Quenched free energy of a disordered monomer–dimer gas on a ladder

Dimers cover bonds of an infinite two-leg ladder without sharing sites. A step adds a rung, with weight u for a dimer on it, and x for each dimer from it to the next rung. Steps are independently of type A with x = 1 or B with x = 4, with probabilities 2/3 and 1/3, and u = 1 throughout. Bound γ = lim ⟨ln Z⟩/N = −βf per step.

Bounds are rounded outwards (lower ones down, upper ones up), as are the least and greatest ratios below. Gaps come from the printed numbers.

The state is the number of dimers that reach forward, 0, 1 or 2. From the old state (row) to the new (column), the transfer matrices are A = [2 2 1; 1 1 0; 1 0 0] and B = [2 8 16; 1 4 0; 1 0 0].

By Jensen, averaging Z itself bounds γ from above: (2/3)A + (1/3)B = [2 4 6; 1 2 0; 1 0 0] has the characteristic polynomial λ³ − 4λ² − 6λ + 12 and top eigenvalue 3 + √3 ≈ 4.7321, so γ ≤ 1.5544. Multiplying each type's matrix by some c > 0 only adds ⟨ln c⟩ to γ, but can improve this annealed bound (Morita). Annealing shifts the types' frequencies to 0.485 and 0.515, and c = (5, 2) counters that. It gives [8 12 14; 4 6 0; 4 0 0], with eigenvalue 16.1777, and subtracting (2/3) ln 5 + (1/3) ln 2 leaves γ ≤ 1.4797. Such weights on runs of 2, 3 and 4 steps give 1.47659, 1.476309 and 1.4762789. From below, ln Z is convex in the entries' logarithms, so each entry may be replaced by its geometric mean: [2 3.1748 2.5198; 1 1.5874 0; 1 0 0] has eigenvalue 3.9684, and γ ≥ 1.3783.

End the product of matrices with the column e = (4, 2, 1), which doesn't change γ. A step M after the k steps W multiplies Z by a weighted mean of the ratios of WMe's components to We's, whatever came earlier. So the mean logarithms of the least and greatest ratio bound γ.
k = 0: Ae = (13, 6, 4): 3 to 4; Be = (40, 12, 4): 4 to 10. So (2/3) ln 3 + (1/3) ln 4 ≤ γ ≤ (2/3) ln 4 + (1/3) ln 10, or 1.194 ≤ γ ≤ 1.692.
k = 1: AAe = (42, 19, 13): 19/6 to 13/4; ABe = (108, 52, 40): 108/13 to 10; BAe = (138, 37, 13): 37/12 to 69/20; BBe = (240, 88, 40): 6 to 10. So (4/9) ln(19/6) + (2/9) ln(108/13) + (2/9) ln(37/12) + (1/9) ln 6 ≤ γ ≤ (4/9) ln(13/4) + (1/3) ln 10 + (2/9) ln(69/20), or 1.432 ≤ γ ≤ 1.567.
k = 2: AAAe = (135, 61, 42): 61/19 to 42/13; AABe = (360, 160, 108): 108/13 to 60/7; ABAe = (363, 175, 138): 121/36 to 69/20; ABBe = (696, 328, 240): 6 to 58/9; BAAe = (444, 118, 42): 118/37 to 42/13; BABe = (1272, 316, 108): 108/13 to 212/23; BBAe = (780, 286, 138): 13/4 to 69/20; BBBe = (1824, 592, 240): 6 to 38/5. So 1.453 ≤ γ ≤ 1.493.
k = 3: AAAAe = (434, 196, 135): 196/61 to 434/135; AAABe = (1148, 520, 360): 8.503 to 60/7; AABAe = (1214, 538, 363): 121/36 to 607/180; AABBe = (2288, 1024, 696): 286/45 to 58/9; ABAAe = (1166, 562, 444): 562/175 to 74/23; ABABe = (3284, 1588, 1272): 9.046 to 212/23; ABBAe = (2270, 1066, 780): 13/4 to 3.262; ABBBe = (5072, 2416, 1824): 634/87 to 38/5; BAAAe = (1430, 379, 135): 379/118 to 715/222; BAABe = (3728, 1000, 360): 932/111 to 60/7; BABAe = (4334, 1063, 363): 121/36 to 3.408; BABBe = (7856, 2008, 696): 982/159 to 58/9; BBAAe = (2504, 916, 444): 458/143 to 74/23; BBABe = (6800, 2536, 1272): 340/39 to 212/23; BBBAe = (6056, 1924, 780): 13/4 to 757/228; BBBBe = (12224, 4192, 1824): 382/57 to 38/5. The unrounded ratios give 1.472 ≤ γ ≤ 1.484.

Gaps are relative to the plain annealed bound's excess over the last row's midpoint, 0.0781.
k | sequences | γ ≥ | γ ≤ | gap | time
3 | 16 | 1.472 | 1.484 | 15% | <0.01 s
4 | 32 | 1.4742 | 1.4776 | 4.4% | <0.01 s
5 | 64 | 1.47596 | 1.47693 | 1.2% | <0.01 s
6 | 128 | 1.47609 | 1.47639 | 0.38% | <0.01 s
7 | 256 | 1.476246 | 1.476333 | 0.11% | <0.01 s
8 | 512 | 1.476258 | 1.476285 | 0.035% | <0.01 s
10 | 2,048 | 1.4762735 | 1.4762759 | 0.0031% | <0.01 s
12 | 8,192 | 1.47627490 | 1.47627512 | 0.00028% | 0.04 s

The periodic chain ABA = [70 38 7; 34 18 3; 28 12 2] grows at 1.5035 per step, above γ. Long pure stretches, with eigenvalues 3.2143 and 6.9786, give 1.4260, below γ.